Certifying the spin gap of a C₁₂H₁₀ non-Kekulé diradical with one pentagon and one hexagon in the Pariser–Parr–Pople model

The molecule is C₁₂H₁₀, with the SMILES [CH2]C(=C)C1=Cc2ccccc2[CH]1. Its 12 carbons, numbered in that order, have one π orbital each, and the 13 bonds are 1–2–3, 4–5–…–12, 2–4, 4–12 and 6–11. The Hamiltonian is H = −t Σ hᵢⱼ + U Σ nᵢ↑nᵢ↓ + Σ Vᵢⱼ(nᵢ − 1)(nⱼ − 1), where hᵢⱼ = Σσ (c†ᵢσ cⱼσ + h.c.) hops along a bond. Here t = 2.4 eV and U = 11.26 eV. The geometry is idealized as flat, with bonds of 1.4 Å, regular rings, radial bonds from the rings and 120° angles in the chains; 1–2–4–5 is trans. The last sum has each pair of atoms once. At r Å apart, Vᵢⱼ is Ohno's form U/√(1 + (Ur/14.4)²) rounded to 0.01 eV, which at the shortest distances gives 7.59 eV at 1.40 Å, 5.54 eV at 2.265 Å and 5.25 eV at 2.425 Å.

For 12 π electrons in this finite lattice model, E(S) is the lowest energy with total spin S. Which spin lies lowest, and by how much?

Bounds are rounded outwards (lower ones down, upper ones up). Gaps and ratios come from the rounded numbers.

The Hückel levels are −5.746, −4.453, −3.203, −2.864, −1.465, −0.708, 0, 1.978, 3.094, 3.108, 4.995 and 5.264 eV, so 12 free electrons close a shell below a gap of 0.708 eV. Atom by atom, the frontier orbitals are (0, 0, 0, 0, 0.54, 0.16, −0.34, −0.26, 0.26, 0.34, −0.16, −0.54) at −0.708 eV and (0.71, 0, −0.71, 0, 0, 0, 0, 0, 0, 0, 0, 0) at 0 eV. The odd ring on atoms 4, 5, 6, 11 and 12 puts the graph outside Lieb's theorem. The table has the first four of the seven possible spins.

S | multiplets | free electrons | E(S) ≤ (Lanczos vector)
0 | 226,512 | −36.88 | −26.166
1 | 382,239 | −36.17 | −26.094
2 | 196,625 | −32.73 | −23.197
3 | 44,044 | −26.77 | −18.892

The trial states suggest Δ = E(1) − E(0) ≈ 0.072 eV, but a positive lower bound on Δ needs a lower bound on E(1) above −26.166 eV. We minimize ⟨H⟩ over moments for which ⟨A†B⟩ is a positive semidefinite matrix, and verify the dual solution in interval arithmetic. The sector enters as ⟨A†Z⟩ = 0 for Z = Σnᵢ − 12 and the total Sᶻ − S and S⁺, which annihilate a multiplet's top state. Moments are averaged over the symmetry (1↔3, 5↔12, 6↔11, 7↔10, 8↔9). Rung 0 draws A and B from 1, cᵢσ, nᵢ, nᵢ↑nᵢ↓, cᵢ↑cᵢ↓ and the spins Sᵢ, and each later rung adds a family, all together with adjoints, spin-rotated images and i ↔ j.

rung | added | moments | seconds | E(0) ≥ | E(1) ≥ | Δ ≥ | Δ ≤
0 | – | 261 and 474 | 0.7 | −36.126 | −36.076 | −9.910 | 10.032
1 | nᵢ↓cᵢ↑ on the 12 atoms | 364 and 680 | 1 | −31.702 | −31.103 | −4.937 | 5.608
2 | c†ᵢσ cⱼσ′ and cᵢσ cⱼσ′ on the 13 bonds | 854 and 1976 | 12 | −28.563 | −27.979 | −1.813 | 2.469
3 | Sᶻᵢcⱼ↑ + S⁻ᵢcⱼ↓ on the 13 bonds | 1239 and 2746 | 21 | −27.856 | −27.549 | −1.383 | 1.762
4 | nᵢcⱼ↑ on the 13 bonds | 1872 and 4030 | 57 | −27.480 | −27.156 | −0.990 | 1.386

No rung proves Δ > 0: the last leaves 1.062 eV between the bounds on E(1), which is 15 times the expected gap. The differences of each rung's two lower bounds, 0.599, 0.584, 0.307 and 0.324 eV from rung 1 on, are only estimates. At rung 2, a rotation-invariant mixture with only ⟨S²⟩ ≥ 2 has 854 moments and gives E(1) ≥ −28.591 eV, a loss of 0.612 eV. Keeping Sᶻ = 1 but dropping the condition on S⁺ gives −28.006 eV, a loss of 0.027 eV.

Some uncertified moments at rung 4, beside the symmetry-averaged trial states', are:

moment | S = 0, optimum | S = 0, trial | S = 1, optimum | S = 1, trial
⟨Sᶻ₁⟩ | 0.000 | 0.000 | 0.290 | 0.281
⟨Sᶻ₂⟩ | 0.000 | 0.000 | −0.057 | −0.061
⟨Sᶻ₄⟩ | 0.000 | 0.000 | 0.020 | −0.041
⟨Sᶻ₅⟩ | 0.000 | 0.000 | 0.134 | 0.207
⟨Sᶻ₆⟩ | 0.000 | 0.000 | 0.019 | 0.002
⟨Sᶻ₇⟩ | 0.000 | 0.000 | 0.045 | 0.040
⟨Sᶻ₈⟩ | 0.000 | 0.000 | 0.031 | 0.022
⟨h₁₂⟩ | 1.217 | 1.244 | 1.215 | 1.256
⟨h₂₄⟩ | 0.752 | 0.643 | 0.726 | 0.592
⟨h₄₅⟩ | 1.135 | 1.198 | 1.131 | 1.212
⟨h₅₆⟩ | 1.029 | 0.790 | 0.994 | 0.794
⟨h₆₇⟩ | 1.122 | 1.208 | 1.134 | 1.206
⟨h₆,₁₁⟩ | 0.946 | 1.054 | 0.955 | 1.053
⟨h₇₈⟩ | 1.291 | 1.253 | 1.264 | 1.255
⟨h₈₉⟩ | 1.190 | 1.278 | 1.206 | 1.276
electrons per orbital at −1.465 | 1.716 | 1.891 | 1.695 | 1.901
electrons per orbital at −0.708 | 1.248 | 1.029 | 1.169 | 1.028
electrons per orbital at 0.000 | 0.938 | 1.000 | 0.994 | 1.000
electrons per orbital at 1.978 | 0.084 | 0.100 | 0.126 | 0.091

For the plain Hubbard model on the same graph, in units of t, the first rungs give these lower bounds on Δ.

model | E(0) ≤ | E(1) ≤ | difference | rung 1 | rung 2
Hubbard, U = 1t | −12.448 | −12.438 | 0.010 | −0.168 | −0.166
Hubbard, U = 2t | −10.243 | −10.213 | 0.030 | −0.510 | −0.496
Hubbard, U = 4t | −7.036 | −6.984 | 0.052 | −1.073 | −1.020